Choosing moments to bound the energy of [5]dendralene in the Hubbard model

The molecule is C₁₀H₁₂, with the SMILES C=CC(=C)C(=C)C(=C)C=C. Its 10 carbons, numbered in that order, have one π orbital each, and the nine bonds are 1–2–3–4, 5–6, 7–8, 9–10, 3–5, 5–7 and 7–9. The Hamiltonian is H = −t Σ hᵢⱼ + U Σ nᵢ↑nᵢ↓, where hᵢⱼ = Σσ (c†ᵢσ cⱼσ + h.c.) hops along a bond. Here t = 1 and U = 1.5, so energies are in units of t.

E₀ is the lowest energy of this finite lattice model with 10 π electrons. Which of nine families of constraints raise a lower bound on it most?

Bounds are rounded outwards (lower ones down, upper ones up), and in the table of candidates, shares between 1.5% and 2% are rounded down. Unless stated otherwise, gaps and percentages come from the printed numbers.

The Hückel levels are ±2.189, ±1.618, ±1, ±0.618 and ±0.457, so 10 free electrons close a shell below a gap of 0.914, at a total of −11.76. With the interaction, the best determinant found gives E₀ ≤ −8.01363, and a Lanczos vector of spin 0 over 63,504 determinants gives E₀ ≤ −8.56153. Their difference, 0.54790, serves as the correlation energy.

A ground state makes the matrix ⟨A†B⟩ positive semidefinite for A, B in any list of operators, and has ⟨A†(Σnᵢ − 10)⟩ = 0, so the least ⟨H⟩ under these conditions is a lower bound. The first list has 1, cᵢσ, nᵢ, nᵢ↑nᵢ↓, cᵢ↑cᵢ↓, the spins Sᵢ and their adjoints. Averaging over spin rotations, particle–hole conjugation and the symmetry (1↔10, 2↔9, 3↔7, 4↔8) leaves 119 unknown moments, and the bound is −11.76364, which up to rounding is no better than dropping the interaction. No state has the optimal moments found. They make atom 3 empty, single and double with probabilities p₀ = 0.000, p₁ = 1.000 and p₂ = 0.000, for which Cauchy–Schwarz limits √(⟨h₂₃⟩² + ⟨h₃₄⟩² + ⟨h₃₅⟩²) to √(8p₁)(√p₀ + √p₂) = 0.00, yet they have √(0.825² + 1.650² + 0.756²) = 1.99.

At atom 3 the equations of motion are
  [c₃↑, H] = −c₂↑ − c₄↑ − c₅↑ + 1.5n₃↓c₃↑,
  [n₃↓c₃↑, H] = 1.5n₃↓c₃↑ − (n₃↓c₂↑ − S⁻₃c₂↓ + c†₂↓c₃↑c₃↓) − (n₃↓c₄↑ − S⁻₃c₄↓ + c†₄↓c₃↑c₃↓) − (n₃↓c₅↑ − S⁻₃c₅↓ + c†₅↓c₃↑c₃↓).
They suggest some of these nine candidates, each taken together with adjoints, spin-rotated images and i ↔ j:
- Hubbard operators: nᵢ↓cᵢ↑ on the 10 atoms
- bond hops: c†ᵢσ cⱼσ′ on the 9 bonds
- spin-dressed electrons: Sᶻᵢcⱼ↑ + S⁻ᵢcⱼ↓ on the 9 bonds
- pair-dressed holes: c†ⱼ↓cᵢ↑cᵢ↓ on the 9 bonds
- spin twists: Sᵢ×Sⱼ on the 9 bonds
- distant pair dressings: c†ₖ↓cᵢ↑cᵢ↓ on the 11 pairs i, k two bonds apart
- distant hops: c†ᵢσ cₖσ′ on the 11 pairs i, k two bonds apart
- three-site density matrices: ρ ⪰ 0 on the 11 connected triples
- stationarity conditions: ⟨[H, A†B]⟩ = 0, true of any eigenstate, for A and B of the form cᵢ↑ or nᵢ↓cᵢ↑

Each round tries every candidate left. The table gives the share of the remaining gap that it closes, and the best is kept. A row ends when its family is kept. We stop after six rounds. Figures for sets whose bounds aren't printed use unrounded values.

candidate | round 1 | round 2 | round 3 | round 4 | round 5 | round 6
Hubbard operators | 93%
bond hops | 88% | 1% | 23% | 4% | 1% | 2%
spin-dressed electrons | 0% | 65%
pair-dressed holes | 64% | 15% | 20% | 26%
spin twists | 0% | 0% | 10% | 0% | 0% | 0%
distant pair dressings | 0% | 9% | 1.9% | 3% | 10%
distant hops | 0% | 0% | 5% | 0% | 0% | 0.4%
three-site density matrices | 77% | 18% | 38%
stationarity conditions | 0% | 0% | 0.2% | 7% | 7% | 8%

round | added | moments | largest block | seconds for the kept set | E₀ ≥ | gap/correlation energy
1 | Hubbard operators | 152 | 12 | 0.1 | −8.77733 | 39%
2 | spin-dressed electrons | 255 | 22 | 0.2 | −8.63600 | 14%
3 | three-site density matrices | 419 | 22 | 0.7 | −8.60761 | 8.4%
4 | pair-dressed holes | 544 | 32 | 0.7 | −8.59561 | 6.2%
5 | distant pair dressings | 814 | 43 | 1.4 | −8.59206 | 5.6%
6 | stationarity conditions | 838 | 43 | 1.6 | −8.58975 | 5.2%

The spin-dressed electrons work together with the Hubbard operators: they raise the bound by under 0.001 in round 1, but by 0.14133 in round 2. Once the Hubbard operators are in, the gain from bond hops falls from 2.820 to 0.001. Leaving one family out of the final set multiplies its gap by 3.2 (Hubbard operators), 2.6 (spin-dressed electrons), 1.76 (three-site density matrices), 1.48 (pair-dressed holes), 1.13 (distant pair dressings) and 1.08 (stationarity conditions).

Here are some uncertified moments of the optima found, beside the symmetry-averaged trial state's. Spin correlations are left out where the energy needn't fix them yet.

moment | round 1 | round 2 | round 6 | trial state
⟨n₁↑n₁↓⟩ | 0.143 | 0.157 | 0.163 | 0.165
⟨n₂↑n₂↓⟩ | 0.172 | 0.180 | 0.183 | 0.184
⟨n₃↑n₃↓⟩ | 0.180 | 0.193 | 0.196 | 0.198
⟨n₄↑n₄↓⟩ | 0.126 | 0.148 | 0.156 | 0.163
⟨n₅↑n₅↓⟩ | 0.179 | 0.192 | 0.194 | 0.197
⟨h₁₂⟩ | 1.664 | 1.693 | 1.711 | 1.715
⟨h₂₃⟩ | 0.862 | 0.825 | 0.802 | 0.798
⟨h₃₄⟩ | 1.483 | 1.530 | 1.554 | 1.569
⟨h₃₅⟩ | 0.787 | 0.770 | 0.755 | 0.741
⟨h₅₆⟩ | 1.510 | 1.546 | 1.563 | 1.588
⟨S₁·S₂⟩ | – | −0.422 | −0.420 | −0.420
⟨S₂·S₃⟩ | – | −0.129 | −0.089 | −0.085
⟨S₃·S₄⟩ | – | −0.353 | −0.351 | −0.350
⟨S₃·S₅⟩ | – | −0.113 | −0.081 | −0.071

The mean occupations per one-electron orbital, each rounded on its own, are:

level | round 1 | round 2 | round 6 | trial state
−2.189 | 1.986 | 1.976 | 1.978 | 1.976
−1.618 | 1.974 | 1.967 | 1.965 | 1.965
−1.000 | 1.936 | 1.945 | 1.942 | 1.944
−0.618 | 1.855 | 1.902 | 1.911 | 1.916
−0.457 | 1.773 | 1.847 | 1.867 | 1.895
0.457 | 0.227 | 0.153 | 0.133 | 0.105
0.618 | 0.145 | 0.098 | 0.089 | 0.084
1.000 | 0.064 | 0.055 | 0.058 | 0.056
1.618 | 0.026 | 0.033 | 0.035 | 0.035
2.189 | 0.014 | 0.024 | 0.023 | 0.024

With the multipliers checked in interval arithmetic, the families kept give −8.58975 ≤ E₀ ≤ −8.56153. For other values of U, here is the bracket with the first list and Hubbard operators, and the share of it that one more family closes.

U | 1 | 2 | 4 | 8 | 16
E₀ ≤ | −9.509 | −7.724 | −5.304 | −3.044 | −1.587
E₀ ≥ | −9.618 | −8.059 | −5.996 | −3.837 | −2.143
bond hops | 0% | 3% | 11% | 10% | 6%
spin-dressed electrons | 67% | 64% | 61% | 62% | 64%
pair-dressed holes | 18% | 13% | 9% | 6% | 3%
spin twists | 0% | 0% | 0% | 0% | 0%
distant pair dressings | 11% | 7% | 3% | 1% | 0.1%
distant hops | 0% | 0% | 0% | 0% | 0%
three-site density matrices | 15% | 21% | 26% | 33% | 37%
stationarity conditions | 0% | 0% | 0% | 0% | 0%